Temple's bound for an excited level of He₂H₇¹⁰⁺ as a piece of the honeycomb lattice

Nuclei 1–9, of charges 2, 1, 1, 1, 2, 1, 1, 1, 1, are fixed in the xy plane at (0,0), (0,2), (0,4), (0,6), (0,8), (1,1), (1,3), (1,5) and (1,7), with x in units of 0.3 and y in units of 0.3√3. An electron in ℝ³, at distances r₁, …, r₉ from them, has H = −½Δ − 2/r₁ − 1/r₂ − 1/r₃ − 1/r₄ − 2/r₅ − 1/r₆ − 1/r₇ − 1/r₈ − 1/r₉ in atomic units. We enclose the lowest level E that transforms like z under C₂v, about the centroid, from a trial function's mean ⟨H⟩ and variance σ².

Bounds are rounded outwards (lower ones down, upper ones up), and gaps come from the printed numbers. Each basis's ⟨H⟩ and Eckart's numerator are rounded up, and ρ and Eckart's denominator down.

The point group C₂v makes the sites within {1,5}, {2,4}, {6,9} and {7,8} equivalent. The distances, which the sums use unrounded, are
site | to 1,5 | to 2,4 | to 3 | to 6,9 | to 7,8 | others' charge/distance, summed
1 | 4.16 | 1.04, 3.12 | 2.08 | 0.6, 3.65 | 1.59, 2.62 | 5.20
2 | 1.04, 3.12 | 2.08 | 1.04 | 0.6, 2.62 | 0.6, 1.59 | 8.36
3 | 2.08 (×2) | 1.04 (×2) | – | 1.59 (×2) | 0.6 (×2) | 8.44
6 | 0.6, 3.65 | 0.6, 2.62 | 1.59 | 3.12 | 1.04, 2.08 | 8.32
7 | 1.59, 2.62 | 0.6, 1.59 | 0.6 | 1.04, 2.08 | 1.04 | 8.39

All trial functions below have E's symmetry. If ρ is at most the next level of that symmetry, then ⟨(H−E)(H−ρ)⟩ ≥ 0, so E ≥ ⟨H⟩ − σ²/(ρ − ⟨H⟩) once ⟨H⟩ < ρ. Birman–Schwinger with N Sturmian shells on each of the 9 sites and a bounded tail certifies these floors under the first three such levels:
N | lowest | second | third | time
2 | −8.38 | −7.95 | −7.26 | 60 ms
4 | −5.66 | −4.78 | −4.00 | 50 ms
6 | −5.31 | −4.10 | −3.69 | 0.1 s
8 | −5.26 | −3.91 | −3.65 | 0.3 s
12 | −5.245 | −3.849 | −3.639 | 3.9 s
So take ρ = −3.85.

Now give each site Gaussians with exponents 0.04×2.5ʲ, j = 0–16 for p, 0–7 for d and 2–5 for f, and keep their combinations of that symmetry; the interval integrals take 90 s. Temple uses the Ritz vector, and Lehmann's bound is Temple's maximized over the basis, which grows in j or in angular momentum, whichever gives the smaller σ². The split is the percentage of σ² within 0.06 of a site, from 0.06 to 0.6, and beyond 0.6 (uncertified).
basis | size | ⟨H⟩ | σ² ≤ | split | Temple | Lehmann | its gap/(−E)
p, j≤4 | 25 | −5.233 | 0.155 | 1/75/24 | −5.35 | −5.34 | 2.0%
p, j≤6 | 35 | −5.2422 | 0.0165 | 7/69/24 | −5.255 | −5.254 | 0.23%
pd, j≤6 | 98 | −5.24291 | 0.00894 | 14/71/15 | −5.2494 | −5.2491 | 0.12%
pd, j≤8 | 117 | −5.24295 | 0.00234 | 13/32/55 | −5.2447 | −5.2444 | 0.028%
pdf, j≤8 | 173 | −5.243070 | 0.000730 | 57/29/14 | −5.24360 | −5.24355 | 0.0092%
pdf, j≤11 | 188 | −5.243070 | 0.000188 | 5/40/55 | −5.24321 | −5.24318 | 0.0021%
pdf, j≤16 | 213 | −5.243070 | 0.000185 | 3/41/56 | −5.24321 | −5.24318 | 0.0021%
In the last row Temple's bound is 0.000185/1.39 ≈ 0.00013 under ⟨H⟩, and beats the Sturmian floor −5.245.

Raising the top exponent from 61 to 954 divides σ² by 3.9 and lifts Temple's bound by 0.00039, while the unrounded ⟨H⟩ moves by 6×10⁻⁷.

Leaving out some of the 213 functions moves the two unrounded bounds as follows:
left out | ⟨H⟩ rises by | Lehmann falls by
j>8 | 6.4×10⁻⁷ | 0.00037
exponents up to 0.1 | 3.9×10⁻⁶ | 2.1×10⁻⁵
d | 3.2×10⁻⁵ | 0.00067
f | 0.00012 | 0.00080
those on {1,5} | 0.00016 | 0.00082
those on {2,4} | 0.00026 | 0.0066
those on {3} | 0.00020 | 0.0044
those on {6,9} | 9.6×10⁻⁵ | 0.0017
those on {7,8} | 0.00038 | 0.0083

The second level's floor from N = 2, −7.95, is under E itself and can't serve as ρ. With ρ = −4.78 from N = 4, Temple's last gap would be 0.00040 in place of 0.00013. Lehmann's method with two levels under ρ = −3.64 gives E ≥ −5.24316. Its floor for the second level of this symmetry, with the second Ritz value, puts that level in [−3.84064, −3.83994], which is [1.40243, 1.40322] above E. By Eckart's inequality, at most (⟨H⟩ − E)/(ρ − E) ≤ 9.0×10⁻⁵/1.39 ≤ 6.5×10⁻⁵ of the last Ritz vector's squared norm lies outside the true state. Altogether −5.24316 ≤ E ≤ −5.24307.